The saturation field of the Hubbard model on a two-dimensional net with 14-rings and four sites per cell

Spin-½ electrons move on an infinite two-dimensional lattice with sites A, B, C and D in each cell. Each cell's bonds, with the far end's cell offset in brackets, are of four types:
  α: A–C, C–A(1,1)
  β: A–D
  γ: B–D
  δ: B–B(1,0)
Coordination numbers are 3 for A and B, and 2 for C and D.

  H = −Σ_bonds t T_ij + Σ_sites U d_i,

with T_ij = Σ_σ (c†_iσ c_jσ + h.c.), n_i = n_i↑ + n_i↓ and d_i = n_i↑ n_i↓. Here t = 1 and U = 16. There is n = 1 electron per site. A field adds −ω times the total Sᶻ. What is the least ω = ω_c at which the state with all spins up is a ground state?

Bounds are rounded outwards (lower ones down, upper ones up), and Lanczos's values of Δ up; a tiny safety margin can shift even round values. Percentages come from the printed bounds.

A lower bound on ω_c. The polarized state cannot hop, and is an eigenstate of H with energy 0 per site. If one flipped spin changes H by Δ, a dilute gas of them wins for ω < −Δ. Apply S⁻_A + 3 S⁻_B − S⁻_C − S⁻_D, summed over the cells R with phase exp(ik·R) at k = (π, π). Lanczos's recursion from this state has the diagonal elements 0, 16, 5328/337, ≈11.182, ≈6.5166 and squared couplings 32/3, 337/48, ≈9.5583, ≈58.287. Numbers marked ≈ are rounded from exact fractions, which the later steps use. Two vectors give Δ = 8 − √(64 + 32/3) ≤ −0.6409, and further ones −0.6571, −0.6580 and −0.6602.
A larger basis has every configuration, up to translation, that H reaches in a few steps from a flip within one site. With 150 of them, the lowest Δ is about −0.593 at k = (0, 0), −0.536 at (0, π/2), −0.462 at (0, π), −0.606 at (2π/3, −2π/3), −0.659 at (π, 0), −0.660 at (π, π/2) and −0.664 at (π, π). At k = (π, π) the proved bounds are:
steps | configurations | ω_c is at least
1 | 14 | 0.6475
2 | 30 | 0.6635
3 | 54 | 0.6639
Going on to 708 configurations adds nothing at this precision.
The flip can also fall apart. A hole at k = (π, π) changes H by at most −2.6016, and a distant down electron at k = (0, 0) by at most 13.3984, which together prove nothing.

An upper bound. Spread the terms of one cell of H − ωSᶻ − μ Σ n_i over equivalent places in a cluster operator h, or in several (I, II, …). The whole is then a positive sum of symmetric copies of these, so if all spins up is lowest in each, it is an exact ground state. The table has the least ω for which this was proved, with each type of term's total shared equally and with the shares optimized. In equal sharing, each of several clusters counts once for every symmetric copy that it has per cell. Sites are named by position, so B10 is site B of cell (1,0).
row | sites | bonds | equal weights | optimized | excess over 0.6639 | seconds
(a) | A00 D00; B00 D00; A00 C00; B00 B10 | 1β; 1γ; 1α; 1δ | 2.001 | 1.487 | 124% | 0.1
(b) | A00 B00 D00; A00 C00 D00; B00 D00 B10 | 1β 1γ; 1α 1β; 1γ 1δ | 1.672 | 1.116 | 68% | 0.6
(c) | A00 B00 D00; A00 C00 A11; B00 D00 B10 | 1β 1γ; 2α; 1γ 1δ | 2.095 | 1.109 | 67% | 0.6
(d) | A00 B00 C00 D00; A00 B00 D00 B10 | 1α 1β 1γ; 1β 1γ 1δ | 2.123 | 1.099 | 66% | 0.6
(e) | A00 B00 C00 D00; B00 B10 D10 B20 | 1α 1β 1γ; 1γ 2δ | 2.326 | 1.023 | 54% | 0.6
(f) | A00 B00 C00 D00 B10 | 1α 1β 1γ 1δ | 1.172 | 1.095 | 65% | 0.3
(g) | C00 B01 A11 B11 C11 D11 | 2α 1β 1γ 1δ | 1.170 | 1.094 | 65% | 0.7
(h) | A00 B00 C00 D00 A10 B10 D10 | 1α 2β 2γ 1δ | 1.883 | 1.090 | 64% | 3
(i) | C00 B01 A11 B11 C11 D11 B21 | 2α 1β 1γ 2δ | 1.308 | 0.757 | 14% | 3

Row (a), with sites numbered from 1 as listed, has bonds β 12 in I, γ 12 in II, α 12 in III and δ 12 in IV. At ω = 1.49 and μ = 7.528, take
  h on I = −T_12 + 7.575 d_1 + 4.637 d_2 − 3.786 n_1 − 2.316 n_2 − 0.497 Sᶻ_1 − 0.745 Sᶻ_2.
  h on II = −T_12 + 0.85 d_1 + 11.363 d_2 + 0.045 n_1 − 5.212 n_2 − 0.497 Sᶻ_1 − 0.745 Sᶻ_2.
  h on III = −2 T_12 + 8.425 d_1 + 16 d_2 − 3.742 n_1 − 7.528 n_2 − 0.993 Sᶻ_1 − 1.49 Sᶻ_2.
  h on IV = −T_12 + 15.15(d_1 + d_2)/2 − 7.573(n_1 + n_2)/2 − 0.993(Sᶻ_1 + Sᶻ_2)/2.
All spins up has −6.723, −5.788, −12.5115 and −8.0695. With Sᶻ lower by ½, 1, 3/2, … the lowest levels exceed that by about 2.16, 0.001, 2.70, 1.24 on I; 0.02, 0.001, 0.76, 1.24 on II; 3.42, 0.002, 4.83, 2.48 on III; 3.03, 0.0009, 3.53, 0.99 on IV. So ω_c ≤ 1.49. The table's 1.487 has a separate certificate, not shown, with less rounded coefficients.

Row (e) has bonds α 13, β 14, γ 24 in I and γ 23, δ 12 24 in II. At ω = 1.03 and μ = 7.96, take
  h on I = −2 T_13 − T_14 − 0.583 T_24 + 16 d_1 − 0.173 d_2 + 16 d_3 + 16.031 d_4 − 7.96 n_1 + 0.087 n_2 − 7.96 n_3 − 7.976 n_4 − 1.03 Sᶻ_1 − 0.258 Sᶻ_2 − 1.03 Sᶻ_3 − 0.941 Sᶻ_4.
  h on II = −0.417 T_23 − (T_12 + T_24)/2 + 2.825(d_1 + d_4)/2 + 13.348 d_2 − 0.031 d_3 − 1.442(n_1 + n_4)/2 − 6.605 n_2 + 0.016 n_3 − 0.296(Sᶻ_1 + Sᶻ_4)/2 − 0.476 Sᶻ_2 − 0.089 Sᶻ_3.
All spins up has −25.4385 and −8.4615. The levels exceed that by about 0.001, 0.007, 0.01, 0.18, 0.95, 1.21, 3.00, 3.26 on I; 0.0005, 0.002, 0.04, 0.07, 0.13, 0.17, 0.77, 0.86 on II. So ω_c ≤ 1.03. The table's 1.023 has a separate certificate.

Row (i) is best, and equal weights reach only 1.17. Result: 0.6639 ≤ ω_c ≤ 0.757. So no larger complex can lie more than 0.0931 per flip below the best of the trial states. The upper bound comes from row (i), by a separate certificate that is not shown.